The spatial extent of HSiCl from density matrices under an energy cap

HSiCl lies in the yz plane, with z pointing from Si to Cl and H on the +y side. It has Si–H = 1.54 Å, Si–Cl = 2.11 Å and ∠HSiCl = 96°. Ĥ is the Coulomb Hamiltonian of 10 electrons (22 more are frozen) in 8 orbitals: 10a′² 11a′² 3a″² 12a′² 13a′² of Hartree–Fock (RHF) in cc-pVDZ, and the 3 virtual combinations closest to the STO-3G space. Its rounded integrals define a finite-basis problem, not the continuum one. Energies are in mEh, with totals counted from E(RHF) = −749.011 Eh. The Fock levels are 10a′ −673 (53% on Si), 11a′ −516 (57% on Cl), 3a″ −473 (95% on Cl), 12a′ −469 (82% on Cl), 13a′ −350 (67% on Si), 4a″ 107 (95% on Si), 14a′ 282 (76% on Si) and 15a′ 423 (59% on Si). Percentages are uncertified weights of orbitals on atoms and, below, of vectors in excitations i → a of the RHF determinant (only the largest are listed).

ψ is the lowest of 616 ¹A′ states (in Cs), and A is the spatial extent, Σr² over the 10 active electrons, about the centre of nuclear charge (in a₀²). Operators are projected on these states. Enclose ⟨A⟩ in ψ by semidefinite programs over the 616 elements of the one- and two-electron density matrices, given the electron number N, the spin S and an upper bound U on the energy. Bounds are rounded outwards. Widths are taken from the printed bounds; other table entries, intermediate steps and diagnostics use unrounded values.

The one-electron matrix of A has the rounded eigenvalues 4.71, 7.4, 7.46, 8.02, 9.36, 9.77, 15.6, 16.94. Filling the unrounded ones from either end with 5 pairs gives A₋ = 73.9 ≤ A ≤ A₊ = 119.4. Shell by shell, RHF gives 2×10.120 (10a′) + 2×9.703 (11a′) + 2×7.465 (3a″) + 2×8.858 (12a′) + 2×14.108 (13a′) ≈ 100.51. Every state has ⟨O†O⟩ ≥ 0 for O ~ aa (D), a†a† (Q) and a†a (G), and ⟨O†O + OO†⟩ ≥ 0 for aaa (T1). For O ~ a†a that keep its spin and spatial symmetry, the eigenstate ψ also obeys 16 Brillouin equations ⟨[Ĥ, O]⟩ = 0 (B) and, being the lowest, stability, ⟨[O†, [Ĥ, O]]⟩ ≥ 0 (St). So ⟨A⟩ lies between the extremes of A over all density matrices that pass these tests and have ⟨Ĥ⟩ ≤ U; no gap is needed. With U = −37.86, from full CI, verified dual solutions give these intervals, whose widths are in units of 0.383, the distance from RHF's 100.508 to the uncertified true 100.125:
conditions | largest block | seconds | energy ≥ | ⟨A⟩ | width
D and occupations ≤ 2 | 24 | 1.2 | −4005 | [A₋, 118.1] | 120
DQ | 24 | 1.6 | −97 | [95.1, 104.0] | 23
DQG | 40 | 3.3 | −42.5 | [98.7, 101.4] | 7.0
DQG + B | 40 | 3.1 | −42.5 | [99.65, 100.38] | 1.9
DQG + T1 | 94 | 12 | −39.4 | [99.3, 100.9] | 4.2
DQG + T1 + B | 94 | 13 | −39.4 | [99.88, 100.29] | 1.1

B removes 73% of the DQG width. It cannot raise the energy bound, since the relaxed set is closed under orbital rotations. T1 takes the distance from that bound to U from 4.64 to 1.54, for which a square-root law predicts a width of 2.7×√(1.54/4.64) ≈ 1.6; it is 1.6. Keeping occupations between 0 and 2, DQG + B gives [99.46, 100.41] without D, [99.0, 100.6] without Q and [97.1, 101.0] without G.

On states of this N and S, with the squares O†O sorted by O's spin, the DQG certificates read, with rounded multipliers, A − 98.7 ⪰ 0.143(U − Ĥ) + squares, whose mean in ψ includes 42% from singlet G, 34% from triplet G and 14% from singlet Q; and 101.4 − A ⪰ 0.131(U − Ĥ) + squares, whose mean in ψ includes 41% from singlet G, 37% from triplet G and 12% from singlet Q. DQG's extreme one-electron density matrices (uncertified) differ most in:
element | of A | at the minimum | in ψ | at the maximum
13a′–14a′ | 2.4 | −0.084 | −0.009 | 0.065
10a′–14a′ | 2.92 | −0.067 | −0.014 | 0.037
10a′–15a′ | 2.46 | −0.052 | −0.014 | 0.025
11a′–15a′ | 1.99 | −0.035 | −0.005 | 0.030
The minimum has |⟨[Ĥ, O]⟩| = 82 for the rotation of 10a′ into 14a′, and a violated doublet T1 condition, led by a(13a′) a(13a′) a(15a′). The maximum has |⟨[Ĥ, O]⟩| = 83 for the rotation of 10a′ into 14a′, and a violated doublet T1 condition, led by a(13a′) a(13a′) a(15a′).

Looser caps give these intervals, beside the extremes over genuine states under the same cap:
cap U | all ¹A′ states (uncertified) | DQG | DQG + B | DQG + B + St
none | – | [A₋, 119.4] | [78.0, 113.5] | [86.4, 106.8]
0 (RHF) | [96.3, 103.5] | [96.0, 103.7] | [98.2, 100.8] | [98.2, 100.8]
−36.5 (CISD) | [99.4, 100.8] | [98.6, 101.5] | [99.58, 100.42] | [99.58, 100.42]
−37.86 (full CI) | [100.079, 100.170] | [98.7, 101.4] | [99.65, 100.38] | [99.65, 100.38]

Under the RHF and CISD caps, DQG + B gives a narrower interval than perfect knowledge of which density matrices belong to states would. With no cap, B and St leave 45% of DQG's interval, and B alone 78%. The RHF value, 100.508, is first excluded by DQG + B, and DQG + T1 + B proves that correlation in this space lowers ⟨A⟩ by 0.21 to 0.63 a₀².